Ground state of 14 particles with the Riesz repulsion 1/r² in a 3D harmonic trap

14 identical classical particles move in 3 dimensions, each with the energy U = ρ²/2 at distance ρ from the centre. Each of the 91 pairs adds v = 1/r², with r the straight-line distance. Enclose the lowest energy E₀ over all configurations.

Bounds, including the cost of any other n, are rounded outwards (lower ones down, upper ones up). Gaps come from the printed bounds.

The tangent in r² at r = 2.31 gives v ≥ 0.3748 − 0.03512r² (rounded outwards). As Σ_pairs r² ≤ 14 Σρ², each particle is left with U − 0.49168ρ² ≥ 0, and E₀ ≥ 34.10.

The best of 600 numerical descents (point group C2v), with its particles grouped by ρ, and with distances and energies from the unrounded positions:
particles | ρ | nearest r | ΣU | Σv within
1 | 0.013 | 1.713 | 0.0001 | 0
13 | 1.72 to 1.78 | 1.56 to 1.74 | 19.8739 | 15.6210
Pairs between rows add 4.2529. The total, verified and rounded up, gives E₀ ≤ 39.748.

Let K(x, x′) = Σ_m K_m(ρ, ρ′) P_m(cos γ), with Legendre polynomials of the angle γ at the centre. If each K_m is a positive semidefinite form in a few functions of ρ, then Σ_ij K, with i = j included, is a sum of squares. Subtracting it and sharing the one-body terms among the pairs gives E₀ ≥ 91 min [v − 2K(x, x′) + W(x) + W(x′)] with W = [U − K(x, x)]/13. With functions adapted to the trial configuration above, a semidefinite program picks K at sampled positions, and the minimum is then bounded rigorously on small cells, and far out by the growth of U. Its dual, the relaxed optimum, is a pair distribution that no configuration need have. The table gives its (uncertified) particle count and mean ρ in zones cut midway between the rows above. Gaps are relative to 14a|v′(a)| = 10.3, with a = 1.65 the median nearest distance.
functions for m = 0, 1, … | relaxed optimum | lower bound | gap | seconds
3 1 1 | 0.76 at 0.29, 13.24 at 1.6 | 36.36 | 33% | 5.9
4 2 1 1 1 | 0.08 at 0.7, 13.92 at 1.6 | 38.61 | 11% | 6.9
4 2 2 2 1 1 | 0.99 at 0.07, 13.01 at 1.75 | 39.618 | 1.3% | 7.9
5 3 3 2 2 2 1 1 | 1 at 0.01, 13 at 1.75 | 39.641 | 1.0% | 7.6
6 4 3 3 3 2 2 1 1 0 1 0 1 | 1 at ≈0, 13 at 1.75 | 39.649 | 0.96% | 9.3

A harmonic costs nothing on a thin shell where its own sum vanishes. On the trial's largest row, the unrounded angles give Σ_ij P_m(cos γ) = 0.0006, 0.02, 0.22, 0.09, 3.14, 44.31, 20.31, 5.34, 0.76, 11.14, 11.01, 23.71 for m = 1 to 12. Of the best kernel's gap of 0.099 (with shares from unrounded values), 41% is the trial's Σ_ij K, led by m = 5 (20%) and m = 3 (14%). Passing from sampled positions to whole cells loses 2%, and the rest is pairs above the minimum.

The number n of particles with ρ < 0.875 is 1 in the trial and 1 in the best kernel's relaxed optimum. Once n is fixed, pairs with two, one or no particles there can have separate minima. For n = 1 a new kernel gives 13 × 0.435236 + 78 × 0.435685 ≥ 39.641. One more kernel is made for n = 0 and one for n = 2 to 14 together (25 s in all), and each n takes the best bound from any kernel, the earlier ones included:
n | E, at least
0 | 39.883
1 | 39.649
2 | 39.917
3 | 40.218
4 to 14 | 40.515
Every ground state thus has n = 1, and any other n costs at least 0.13 more. In all, 39.649 ≤ E₀ ≤ 39.748, a gap of 0.96% against the tangent's 55%.